The one-dimensional soft-Coulomb model of [He–He–H]²⁺

Three electrons on a continuous line repel by w(r) = 1/√(r² + 1), in atomic units. Fixed nuclei of charges 2, 2 and 1 at x = −4, 0 and 4 attract each with v(x) = −2/√((x + 4)² + 1) − 2/√(x² + 1) − 1/√((x − 4)² + 1). E is the lowest doublet, and E′ the lowest quartet. Nuclear repulsion is not included.

Bounds, including those on v, orbital energies and Onsager's cost, are rounded outwards (lower ones down, upper ones up). Gaps and the percentage recovered come from the printed numbers.

Cutting the line at ±12 with Neumann conditions can only lower E, and v ≥ −0.477 outside. With one, two or three electrons out there, their repulsion dropped and the rest bounded as below, the energy is at least −4.110 − 0.477 = −4.587, −2.264 − 2 × 0.477 = −3.218 or −3 × 0.477 = −1.431. So a lower bound for |x| < 12 holds on the whole line, up to −4.587.

At the nuclei, v(−4) = −2 − 2/√17 − 1/√65 = −2.609, v(0) = −2/√17 − 2 − 1/√17 = −2.728 and v(4) = −2/√65 − 2/√17 − 1 = −1.733. Inside the cuts, orbitals 1 to 5 have energies of at least −2.264, −2.111, −1.621, −1.432, −1.190. Dropping w gives E ≥ −2 × 2.264 − 2.111 = −6.639.

Onsager: w is positive definite, so the three electrons with countercharges 1.1, 1.2 and 0.3 at −4, 0 and 4 have energy ≥ 0, self-terms included. In place of their repulsion, v becomes −0.9/√((x + 4)² + 1) − 0.8/√(x² + 1) − 0.7/√((x − 4)² + 1), at a cost of ½(3 + 1.1² + 1.2² + 0.3²)w(0) + 1.68w(4) + 0.33w(8) ≤ 3.319. The new levels inside the cuts give E ≥ −2 × 0.971 − 0.857 − 3.319 = −6.118, recovering 41% of w's effect (about 1.27).

A preliminary trial state gives E ≤ −5.37. Bazley's inequality w ≥ P[P(w + c)⁻¹P]⁻¹P − c holds for any projection P and shift c > 0. If P keeps the orbital products with energy under the cutoff −5.37 + 3c, all others stay at or above −5.37, and a finite matrix gives the bound. Projected singly, the pairs in the orbitals (1,1,2), even or odd under exchange, would trade means for harmonic means:
pair | number | ⟨w⟩ | 1/⟨1/(w + 0.05)⟩ − 0.05
(1,1) even | 1 | 0.644 | 0.528
(1,2) odd | 1.5 | 0.409 − 0.114 ≈ 0.295 | 0.268
(1,2) even | 0.5 | 0.409 + 0.114 ≈ 0.523 | 0.396
First order is about −6.639 + 0.644 + 1.5 × 0.295 + 0.5 × 0.523 ≈ −5.291. The cutoff −5.22 keeps 22 doublets and gives −5.391. The best trial state's main configurations in the first eight orbitals have these uncertified weights.
orbitals | energy | in that matrix's lowest state | in the best trial state
(1,1,2) | −2 × 2.264 − 2.111 = −6.639 | 0.8882 | 0.8703
(1,2,3) | −2.264 − 2.111 − 1.621 = −5.996 | 0.0559 | 0.0606
(1,1,4) | −2 × 2.264 − 1.432 = −5.960 | 0.0219 | 0.0249
(1,2,4) | −2.264 − 2.111 − 1.432 = −5.807 | 0.0152 | 0.0206
(1,1,5) | −2 × 2.264 − 1.190 = −5.718 | 0.0039 | 0.0040
(2,3,3) | −2.111 − 2 × 1.621 = −5.353 | 0.0024 | 0.0035
(1,2,2) | −2.264 − 2 × 2.111 = −6.486 | 0.0048 | 0.0030
all others | – | 0.0077 | 0.0131

Rayleigh–Ritz with walls at ±12 gives upper bounds, and gaps are relative to w's effect, 1.27.
c | cutoff | Neumann states | lower | upper | gap | time
0.05 | −5.22 | 22 | −5.391 | −5.365 | 2.0% | 40 ms
0.3 | −4.47 | 74 | −5.3784 | −5.3711 | 0.57% | 50 ms
0.7 | −3.27 | 282 | −5.3748 | −5.3731 | 0.13% | 0.11 s
1.5 | −0.87 | 1356 | −5.37380 | −5.37353 | 0.021% | 1.4 s
With fewer states, Neumann cuts at ±6 give −5.411 inside but only −5.456 outside, and walls there give −5.339. Neumann cuts at ±8 give −5.375 inside and −4.927 outside, and walls there give −5.373. Altogether −5.37380 ≤ E ≤ −5.37353.

The same method encloses the other state.
state | bound without w (inside the cuts) | main orbitals and weight | lower | upper | minus E
lowest quartet | −5.996 | (1,2,3), 50% | −5.150132 | −5.150112 | [0.223398, 0.223688]

Moving the three nuclei gives:
spacings | nuclear repulsion | that plus E | E′ − E
3, 3 | 6w(3) + 2w(6) = 2.2262 | [−3.69394, −3.69315] | [0.33266, 0.33362]
3.5, 3.5 | 6w(3.5) + 2w(7) = 1.9312 | [−3.68191, −3.68116] | [0.26238, 0.26323]
4, 4 | 6w(4) + 2w(8) = 1.703283 | [−3.67052, −3.67024] | [0.223398, 0.223688]
4.5, 4.5 | 6w(4.5) + 2w(9) = 1.5224 | [−3.6641, −3.6622] | [0.19990, 0.20189]
5.5, 5.5 | 6w(5.5) + 2w(11) = 1.2544 | [−3.6591, −3.6570] | [0.17494, 0.17717]
The total rises at each step outwards.